The bottom of a frustrated band on an infinite decorated chain of four sites per cell

The operator cᵢ† puts a particle on site i. H is the sum of h over all shifts of the site numbers by multiples of 4. Enclose the lowest one-particle energy E₀ for
  (a) h = (−2c₁†c₄ − c₂†c₃ − c₂†c₅ − c₃†c₄ − c₃†c₅ + c₃†c₇ + c₄†c₈ + h.c.) − c₁†c₁ − c₃†c₃ + c₄†c₄
  (b) h = (2c₁†c₄ + c₂†c₃ + c₂†c₅ − c₃†c₄ + c₃†c₅ − c₃†c₇ + c₄†c₈ + h.c.) − c₂†c₂ − c₃†c₃
  (c) h = (c₁†c₄ + c₂†c₃ − c₂†c₅ + c₃†c₄ + c₃†c₅ − c₃†c₇ − c₄†c₈ + h.c.) + c₁†c₁ + c₂†c₂ + c₃†c₃ + 2c₄†c₄
  (d) h = (c₁†c₄ − c₂†c₃ + c₂†c₅ + c₃†c₄ − c₃†c₅ − 2c₃†c₇ + c₄†c₈ + h.c.) + c₂†c₂ + c₄†c₄

Bounds are rounded outwards (lower ones down, upper ones up). Percentages come from the rounded numbers as printed.

(a) For amplitudes that gain a phase z = exp(ik) per cell, H becomes
  [−1, −z⁻¹, −z⁻¹, −2]
  [−z, 0, −1, 0]
  [−z, −1, −1 + z + z⁻¹, −1]
  [−2, 0, −1, 1 + z + z⁻¹]
Making every hopping negative can only lower E₀, as replacing ψ by |ψ| shows. The least ratio Hψ/ψ of any positive ψ is then a lower bound (Barta). With all hoppings negative and z = 1, (6, 3, 8, 6) goes to (−29, −14, −39, −26), so E₀ ≥ −39/8 ≥ −4.88.

With the true signs, and x = cos k in [−1, 1], the leading minors of H + 3.9 are
  2.9
  10.31
  20.62x + 21.099 ≥ 0.479, least at x = −1
  41.24x² + 92.436x + 51.8351 ≥ 0.6391, least at x = −1
The last is never negative and the others are positive, so by Sylvester's criterion E₀ ≥ −3.9. But det(H + 3.8) = 38.56x² + 79.728x + 40.0816 is −1.0864 at x = −1, so a level lies below −3.8.

Hence −3.9 ≤ E₀ ≤ −3.8, a gap of 2.8% of the upper bound's depth below the spectrum's mean (at −1/4). Numerically (uncertified) E₀ ≈ −3.8669, so the upper bound has 67% of the slack.

(b) Now H(z) is
  [0, z⁻¹, z⁻¹, 2]
  [z, −1, 1, 0]
  [z, 1, −1 − z − z⁻¹, −1]
  [2, 0, −1, z + z⁻¹]
With all hoppings negative and z = 1, (3, 2, 5, 4) goes to (−15, −10, −24, −19), so E₀ ≥ −5.

With the true signs, the leading minors of H + 3.9 are
  3.9
  10.31
  −20.62x + 25.099 ≥ 4.479, least at x = 1
  −41.24x² − 14.62x + 57.9361 ≥ 2.0761, least at x = 1
So E₀ ≥ −3.9. But det(H + 3.8) = −38.56x² − 13.28x + 48.0896 is −3.7504 at x = 1, so a level lies below −3.8.

Hence −3.9 ≤ E₀ ≤ −3.8, a gap of 3.0% of the upper bound's depth below the spectrum's mean (at −1/2). Numerically E₀ ≈ −3.8664, so the upper bound has 66% of the slack.

(c) Now H(z) is
  [1, −z⁻¹, z⁻¹, 1]
  [−z, 1, 1, 0]
  [z, 1, 1 − z − z⁻¹, 1]
  [1, 0, 1, 2 − z − z⁻¹]
With all hoppings negative and z = 1, (4, 3, 7, 4) goes to (−10, −8, −18, −11), so E₀ ≥ −11/4 = −2.75.

With the true signs, the leading minors of H + 2.2 are
  3.2
  9.24
  −18.48x + 21.168 ≥ 2.688, least at x = 1
  36.96x² − 105.152x + 70.4256 ≥ 2.2336, least at x = 1
So E₀ ≥ −2.2. But det(H + 2.1) = 34.44x² − 93.184x + 58.5931 is −0.1509 at x = 1, so a level lies below −2.1.

Hence −2.2 ≤ E₀ ≤ −2.1, a gap of 3.0% of the upper bound's depth below the spectrum's mean (at 5/4). Numerically E₀ ≈ −2.1071, so the lower bound has 93% of the slack.

(d) Now H(z) is
  [0, z⁻¹, −z⁻¹, 1]
  [z, 1, −1, 0]
  [−z, −1, −2z − 2z⁻¹, 1]
  [1, 0, 1, 1 + z + z⁻¹]
With all hoppings negative and z = 1, (1, 1, 3, 1) goes to (−5, −3, −15, −5), so E₀ ≥ −5.

With the true signs, the leading minors of H + 4.6 are
  4.6
  24.76
  −99.04x + 105.696 ≥ 6.656, least at x = 1
  −198.08x² − 330.032x + 542.3776 ≥ 14.2656, least at x = 1
So E₀ ≥ −4.6. But det(H + 4.5) = −190x² − 311.75x + 496.3125 is −5.4375 at x = 1, so a level lies below −4.5.

Hence −4.6 ≤ E₀ ≤ −4.5, a gap of 2.0% of the upper bound's depth below the spectrum's mean (at 1/2). Numerically E₀ ≈ −4.5287, so the lower bound has 71% of the slack.